⁴⁷V in the s1/2–d3/2–f7/2 shell model with a Gaussian force

⁴⁷V is modelled as nine protons and ten neutrons outside an inert ²⁸Si core, in the finite basis of the orbits 1s1/2, 0d3/2 and 0f7/2 at ε = 0, 1.3 and 3.6 MeV. They interact only through the force v exp(−r₁₂²/(0.6 b)²), for oscillator orbitals of length b, with v = −60, −60, 0 and 0 MeV in triplet-even, singlet-even, triplet-odd and singlet-odd states. Bound the ground-state energy E, the lowest of 164,669 levels.

Bounds are rounded outwards (lower ones down, upper ones up). Gaps come from the printed numbers, and each set of other percentages is rounded to sum to 100%, counting any unlisted rest.

Some diagonal elements of the interaction V, in MeV:
d3/2–d3/2, J = 0…3: −1.37, −0.91, −0.32, −1.14
d3/2–f7/2, J = 2…5: −1.83, −0.73, −0.48, −1.09 (T = 0) and −0.01, −0.23, −0.01, −0.90 (T = 1)
f7/2–f7/2, J = 0…7: −1.76, −0.95, −0.50, −0.52, −0.26, −0.53, −0.16, −1.13
Between J = 0 pairs in s1/2, d3/2, f7/2, V ≈ [−1.68, −0.54, −0.73; −0.54, −1.37, −1.39; −0.73, −1.39, −1.76].

Average over all determinants of protons (s1/2)² (d3/2)⁴ (f7/2)³, neutrons (s1/2)² (d3/2)⁴ (f7/2)⁴. Pair counts times means of the unrounded V, isospin 0 then 1, are 3·(−1.683) + 3·(−1.683) for s1/2–s1/2, 8·(−0.894) + 24·(−0.298) for s1/2–d3/2, 7·(−0.742) + 21·(−0.247) for s1/2–f7/2, 10·(−1.071) + 18·(−0.492) for d3/2–d3/2, 14·(−0.955) + 42·(−0.363) for d3/2–f7/2 and 6.75·(−0.814) + 14.25·(−0.311) for f7/2–f7/2. With Σε = 35.6, this centroid gives E ≤ −57.29.

H is the sum over 171 pairs of V + (ε₁ + ε₂)/18, whose lowest eigenvalues, with their (J, T), are at least −3.215 (0⁺, 1), −2.239 (1⁺, 0), −1.554 (2⁻, 0), −1.504 (1⁺, 0), −1.162 (0⁺, 1) and −1.084 (3⁺, 0). So E ≥ 171·(−3.215) ≥ −549.77. By Sasaki's bound one pair state holds at most (19 − 1)/2 = 9 pairs, so filling the multiplets gives E ≥ 27·(−3.215) + 27·(−2.239) + 45·(−1.554) + 27·(−1.504) + 27·(−1.162) + 18·(−1.084) ≥ −308.69.

Minimizing ⟨H⟩ over two-body density matrices that obey necessary conditions gives a lower bound. Coupled to good angular momentum, the matrix has 47 entries, with ⟨T²⟩ ≥ 3/4. D, Q and G require ⟨O†O⟩ ≥ 0 for O = aa, a†a† and a†a, and T1 and T2 require ⟨O†O + OO†⟩ ≥ 0 for a†a†a† and a†a†a, in blocks labelled by the rank, parity and isospin of O. Where a row's optimum clearly violates a block not yet imposed, one is named.
conditions | blocks, largest size | E ≥ | gap | violated eigenvalue | time
D | 18, 4 | −549.70 | 9536% | G(1⁺, 0): −21 | 30 ms
DQ | 36, 4 | −144.33 | 1603% | G(1⁺, 0): −2.6 | 50 ms
DG | 42, 5 | −67.30 | 96% | Q(3⁻, 0): −0.13 | 80 ms
DQG | 60, 5 | −66.28 | 76% | T2(3/2⁻, 1/2): −0.24 | 80 ms
+T1 | 93, 13 | −65.94 | 69% | T2(3/2⁻, 1/2): −0.11 | 0.1 s
+T2 | 132, 38 | −64.18 | 35% | – | 0.6 s
From above, Hartree–Fock (0.2 s) gives −59.86 and diagonalization in the better parity sector (82,315 states, 19 s) gives −62.40. So −64.18 ≤ E ≤ −62.40 MeV, with the lower bound from the +T2 row, whose own certificate isn't printed. Gaps to that upper bound are shares of 5.11 MeV, the trial state's gain below the centroid.

In the trial state, the DQG certificate's squares make up its gap of 3.88 MeV (G 76%, D 15%, Q 9%). Of its 24 G blocks, these matter most. Listed, from unrounded values, are the lowest eigenvalue at the DQ optimum, the MeV lost if the block is dropped, its squares' value in the trial state, and the main transitions in its leading square.
block | eigenvalue | loss | value | transitions
(3⁺, 0) | −2.59 | 2.7 | 0.39 | 95% f7/2→f7/2, 5% d3/2→d3/2
(5⁺, 0) | −2.59 | 2.1 | 0.33 | 100% f7/2→f7/2
(1⁺, 0) | −2.59 | 2.0 | 0.30 | 53% s1/2→s1/2, 21% f7/2→f7/2, 13% d3/2→s1/2
(1⁺, 1) | −0.62 | 1.7 | 0.94 | 37% f7/2→f7/2, 27% d3/2→d3/2, 25% d3/2→s1/2
(3⁻, 0) | −2.19 | 0.83 | 0.25 | 62% f7/2→s1/2, 25% f7/2→d3/2, 7% s1/2→f7/2
(2⁻, 1) | −0.52 | 0.76 | 0.35 | 93% f7/2→d3/2, 7% d3/2→f7/2
(2⁻, 0) | −2.19 | 0.27 | 0.09 | 88% f7/2→d3/2, 12% d3/2→f7/2
(5⁻, 0) | −2.19 | 0.25 | 0.13 | 83% f7/2→d3/2, 17% d3/2→f7/2

The orbits' occupations (uncertified), and the number of pairs in the fullest J = 0 isotriplet, with I the total spin:
optimum | s1/2 | d3/2 | f7/2 | pairs | ⟨I²⟩
DQ | 3.05 | 5.87 | 10.09 | 37.02 | −712.8
DQG | 3.85 | 7.34 | 7.81 | 4.13 | 0.7
+T1 | 3.86 | 7.40 | 7.74 | 4.08 | 0.7
+T2 | 3.93 | 7.56 | 7.51 | 3.67 | 1.7
Hartree–Fock | 4.00 | 8.00 | 7.00 | 3.00 | 27.3
diagonalization | 3.96 | 7.74 | 7.30 | 3.31 | 15.8

With ⟨H⟩ ≤ −62.4 added, the last rung proves that the lowest state has, on average, 3.29 to 4.00 nucleons in s1/2, 6.41 to 8.00 in d3/2 and 7.00 to 8.74 in f7/2.